Building the Kantorovich potential of three electrons on 7 sites of a diamond lattice

A finite lattice model has three electrons, at most one per site. With coordinates in units of 1/√3, the sites are A (2,1,0), B (0,3,0), C (3,0,1), D (1,2,1), E (0,1,2), F (2,3,2), G (3,2,3). The softened Coulomb pair energy 120/(r + 1) is rounded to w = 60, 46, 41, 34 at squared distances r² = 1, 8/3, 11/3, 19/3. The mean occupations are ρ = A 0.5, B 0.2, C 0.3, D 0.9, E 0.4, F 0.5, G 0.2. A plan is a mixture of configurations (lists of occupied sites) with these means, and V is the least mean repulsion of any plan. No quantum state with these occupations has less.

The pair energies are
   B  C  D  E  F  G
A 46 60 60 46 46 41
B    34 60 46 46 34
C       46 41 41 46
D          60 60 46
E             46 41
F                60

Given any potential u on the sites, call a configuration's repulsion minus its sum of u its net energy. If c is the lowest of the 35 net energies, averaging gives V ≥ c + Σ u_i ρ_i. Start from the Fermi–Amaldi potential, 2/3 of Σ_{j≠i} w_ij ρ_j, rounded: u = A 87, B 90, C 83, D 79, E 86, F 86, G 86. The lowest is BCG, with c = 114 − 90 − 83 − 86 = −145, so V ≥ −145 + 252.1 = 107.1.

If every lowest configuration has at most k electrons in a set S, but ρ(S) > k, raising u on S by δ gains δ(ρ(S) − k), until a fuller configuration ties. Each step scans many sets for an S with a large gain. It lists the configurations that are lowest, then one that ties with them soonest and its present net energy.
1. S = D has ρ = 0.9 but gets none from BCG. BDG has 1 there, at 140 − 90 − 79 − 86 = −115, so δ = 30. Now u = (87, 90, 83, 109, 86, 86, 86), c = −145, V ≥ 134.1.
2. S = ADEF has ρ = 2.3 but gets at most 1 from BCG, BDG. ADG has 2 there, at 147 − 87 − 109 − 86 = −135, so δ = 10. Now u = (97, 90, 83, 119, 96, 96, 86), c = −155, V ≥ 147.1.
3. S = ACDEF has ρ = 2.6 but gets at most 2 from ADG, BDG. AEF has 3 there, at 138 − 97 − 96 − 96 = −151, so δ = 4. Now u = (101, 90, 87, 123, 100, 100, 86), c = −163, V ≥ 149.5.
4. S = B has ρ = 0.2 but gets none from ADG, AEF, CDE, CDF. BCD has 1 there, at 140 − 90 − 87 − 123 = −160, so δ = 3. Now u = (101, 93, 87, 123, 100, 100, 86), c = −163, V ≥ 150.1.
5. S = ABDF has ρ = 2.1 but gets at most 2 from ADG, AEF, BCD, CDE, CDF. ADF has 3 there, at 166 − 101 − 123 − 100 = −158, so δ = 5. Now u = (106, 98, 87, 128, 100, 105, 86), c = −173, V ≥ 150.6.
6. S = DE has ρ = 1.3 but gets 1 from ADF, ADG, AEF, BCD, CDF. ADE has 2 there, at 166 − 106 − 128 − 100 = −168, so δ = 5. Now u = (106, 98, 87, 133, 105, 105, 86), c = −178, V ≥ 152.1.
7. S = BDEFG has ρ = 2.2 but gets 2 from ADE, ADF, ADG, AEF, BCD, CDE, CDF. BDG has 3 there, at 140 − 98 − 133 − 86 = −177, so δ = 1. Now u = (106, 99, 87, 134, 106, 106, 87), c = −180, V ≥ 152.3.

The lowest configurations can now be mixed into ρ, and such a plan attains the bound:
probability | configuration | repulsion | sum of u
0.4 | ADF | 60 + 46 + 60 = 166 | 346
0.2 | BCD | 34 + 60 + 46 = 140 | 320
0.2 | DEG | 60 + 46 + 41 = 147 | 327
0.1 | AEF | 46 + 46 + 46 = 138 | 318
0.1 | CDE | 46 + 41 + 60 = 147 | 327
Hence V = 0.4·166 + 0.2·140 + 0.2·147 + 0.1·138 + 0.1·147 = 152.3, which is 37.19 below the mean field, Σ_{i<j} w_ij ρ_i ρ_j = 189.49. Relative to that 37.19, the gap was 122% initially, 14% after step 2, 5.9% after step 4 and 0.54% after step 6.